Three bosons in a double well, in one dimension

Three bosons (ħ = m = 1) move in the continuum on the whole line, in the potential v(x) = −4/cosh²(x + 1.5) − 4/cosh²(x − 1.5). They have the Gaussian repulsion w(r) = 4 exp(−4r²). E is the lowest level, and E′ the second level.

Bounds, including those on v, orbital energies and Onsager's cost, are rounded outwards (lower ones down, upper ones up). Gaps come from the printed numbers.

Cutting the line at ±13 with Neumann conditions can only lower E, and v ≥ −0.001 outside. With one, two or three particles out there, their repulsion dropped and the rest bounded as below, the energy is at least −5.769 − 0.001 = −5.770, −2.926 − 2 × 0.001 = −2.928 or −3 × 0.001 = −0.003. So a lower bound for |x| < 13 holds on the whole line, up to −5.770.

Inside the cuts, orbitals 1 to 5 have energies of at least −2.926, −2.842, −1.295, −0.784, −0.100. Dropping w gives E ≥ −3 × 2.926 = −8.778.

Onsager: w is positive definite, so the three particles with countercharges 0.5 and 0.5 at −1.5 and 1.5 have energy ≥ 0, self-terms included. In place of their repulsion, v gains 0.5w(|x + 1.5|) + 0.5w(|x − 1.5|), at a cost of ½(3 + 0.5² + 0.5²)w(0) + 0.25w(3) ≤ 7.001. The new levels inside the cuts give E ≥ −3 × 1.985 − 7.001 = −12.956, worse than dropping w.

A preliminary trial state gives E ≤ −7.41. Bazley's inequality w ≥ P[P(w + c)⁻¹P]⁻¹P − c holds for any projection P and shift c > 0. If P keeps the orbital products with energy under the cutoff −7.41 + 3c, all others stay at or above −7.41, and a finite matrix gives the bound. Projected singly, the pairs in the orbitals (1,1,1), even or odd under exchange, would trade means for harmonic means:
pair | number | ⟨w⟩ | 1/⟨1/(w + 0.05)⟩ − 0.05
(1,1) even | 3 | 0.843 | 0.034
First order is about −8.778 + 3 × 0.843 ≈ −6.249. The cutoff −7.26 keeps four states and gives −8.538. The best trial state's main configurations in the first eight orbitals have these uncertified weights.
orbitals | energy | in that matrix's lowest state | in the best trial state
(1,1,1) | −3 × 2.926 = −8.778 | 0.8589 | 0.6796
(1,2,2) | −2.926 − 2 × 2.842 = −8.610 | 0.1411 | 0.1996
(2,2,5) | −2 × 2.842 − 0.100 = −5.784 | left out | 0.0213
(1,1,5) | −2 × 2.926 − 0.100 = −5.952 | left out | 0.0193
(1,3,3) | −2.926 − 2 × 1.295 = −5.516 | left out | 0.0156
(2,2,3) | −2 × 2.842 − 1.295 = −6.979 | left out | 0.0123
(2,3,4) | −2.842 − 1.295 − 0.784 = −4.921 | left out | 0.0118
all others | – | under 0.0005 | 0.0405

Rayleigh–Ritz with walls at ±13 gives upper bounds, and gaps are relative to w's effect, 1.31.
c | cutoff | Neumann states | lower | upper | gap | time
0.05 | −7.26 | 4 | −8.54 | −7.04 | 115% | 50 ms
0.5 | −5.91 | 11 | −8.01 | −7.11 | 69% | 50 ms
0.7 | −5.31 | 34 | −7.87 | −7.28 | 45% | 70 ms
1.5 | −2.91 | 122 | −7.63 | −7.42 | 16% | 0.10 s
2 | −1.41 | 326 | −7.57 | −7.44 | 9.9% | 0.18 s
3 | 1.59 | 1223 | −7.515 | −7.466 | 3.7% | 1.3 s
So −7.515 ≤ E ≤ −7.466. Removing particles in turn leaves two particles in [−5.76858, −5.76855], costing 1.69742 to 1.74645, then one particle in [−2.92568, −2.92567], costing 2.84287 to 2.84291.

The same method encloses the other states.
state | bound without w (inside the cuts) | main orbitals and weight | lower | upper | minus E
second level | −8.694 | (2,2,2), 62% | −7.158 | −7.096 | [0.308, 0.419]
third level | −8.610 | (1,1,3), 37% | −6.104 | −6.028 | [1.362, 1.487]

Other repulsions give:
w | E | E′ − E
0.4 exp(−4r²) | [−8.5876, −8.5827] | [0.1689, 0.1796]
exp(−4r²) | [−8.364, −8.341] | [0.182, 0.233]
2 exp(−4r²) | [−8.051, −7.987] | [0.189, 0.327]
6 exp(−4r²) | [−7.22, −7.09] | [0.29, 0.58]